Temple and Schur bounds for Fe₄ as a butterfly

All 4 sites are Fe³⁺ (s = 5/2). H = Σ J Sᵢ·Sⱼ over 5 bonds (model values, cm⁻¹):
J = 60 on 1–2
J = 34 on 2–3
J = 30 on 1–3, 1–4, 2–4
Bound E(S), the lowest energy of total spin S, and find the ground state's spin.

Bounds are rounded outwards (lower ones down, upper ones up), and the squared elements w and the terms of Schur's sum are rounded up. Errors and differences come from the printed numbers.

With S(…) summing spins, H is H₀ = 60 S₁·S₂ + 30 S(1,2)·S(3,4) plus V = 4 S₂·S₃. If S(1,2) and S(3,4) have spins a and b, H₀ has Kambe's levels ε = 15 a(a+1) − 15 b(b+1) + 15 S(S+1) − 525. Also 4 S₂·S₃ ≥ −4×(5/2)×(5/2 + 1) = −35.

By Weyl, a sector's nth level is at least its nth ε − 35; ρ is this bound for n = 2. Its first Kambe state has ⟨H⟩ = η ≥ E, where each bond of V adds J × projection factors × the dot product of the groups it joins. V's squared elements w to other states follow from 6j symbols, and only nonzero ones are listed. Temple gives E ≥ η − Σw/(ρ − η) if η < ρ. The Schur complement gives E ≥ L if L < ρ and Σ w/(ε − 35 − L) ≤ η − L.

S = 2, 21 multiplets: (a, b) = (3, 5) at ε = −705, (2, 4) at −645, (1, 3) at −585, (4, 5) at −585, …
  η = −705 + 4×(1/2)×(1/2)×(−18) = −723, and ρ = −680.
  To (2, 4) at −645: w = 4²×495/112 < 70.72
  To (4, 5) at −585: w = 4²×5/3 < 26.67
  To (3, 4) at −555: w = 4²×11/24 < 7.334
  To (4, 4) at −435: w = 4²×5/378 < 0.2117
  Temple: E ≥ −723 − 104.9357/43 ≥ −725.45.
  Schur: L = −724.89 works, as 70.72/44.89 + 26.67/104.89 + 7.334/134.89 + 0.2117/254.89 ≤ 1.576 + 0.255 + 0.055 + 0.001 = 1.887 ≤ 1.89.

S = 3, 24 multiplets: (a, b) = (2, 5) at ε = −705, (1, 4) at −615, (3, 5) at −615, (2, 4) at −555, …
  η = −705 + 4×(1/2)×(1/2)×(−12) = −717, and ρ = −650.
  To (1, 4) at −615: w = 4²×44/9 < 78.23
  To (3, 5) at −615: w = 4²×243/56 < 69.43
  To (2, 4) at −555: w = 4²×11/24 < 7.334
  To (3, 4) at −465: w = 4²×9/112 < 1.286
  Temple: E ≥ −717 − 156.28/67 ≥ −719.34.
  Schur: L = −719.2 works, as 78.23/69.2 + 69.43/69.2 + 7.334/129.2 + 1.286/219.2 ≤ 1.131 + 1.004 + 0.057 + 0.006 = 2.198 ≤ 2.2.

Diagonalization certifies −724.28444 ≤ E(2) ≤ −724.28443. Errors from that upper end, relative to η − E ≈ −723 + 724.28443 = 1.28443, with Schur and Ritz keeping the lowest Kambe states exactly:
  Weyl: ≥ −740 (1224%)
  Temple: ≥ −725.45 (91%)
  1 state: ≥ −724.89 (47%), ≤ −723 (100%)
  2 states: ≥ −724.327 (3.3%), ≤ −724.02 (21%)
  4 states: ≥ −724.2868 (0.18%), ≤ −724.264 (1.6%)
  5 states: ≥ −724.28475 (0.025%), ≤ −724.2814 (0.24%)
  13 states: ≥ −724.28444 (<0.01%), ≤ −724.28443 (<0.01%)
Second-order perturbation theory, −723 − 70.72/60 − 26.67/120 − 7.334/150 − 0.2117/270 ≈ −724.45, is too low by 13% of η − E.

For other spins Weyl gives E(1) ≥ −680 from (4, 5), E(4) ≥ −680 from (1, 5), E(0) ≥ −560 from (0, 0), and no less for the rest. So S = 2 is lowest, by between −719.2 + 724.28443 = 5.08443 and −717 + 724.28444 = 7.28444 cm⁻¹.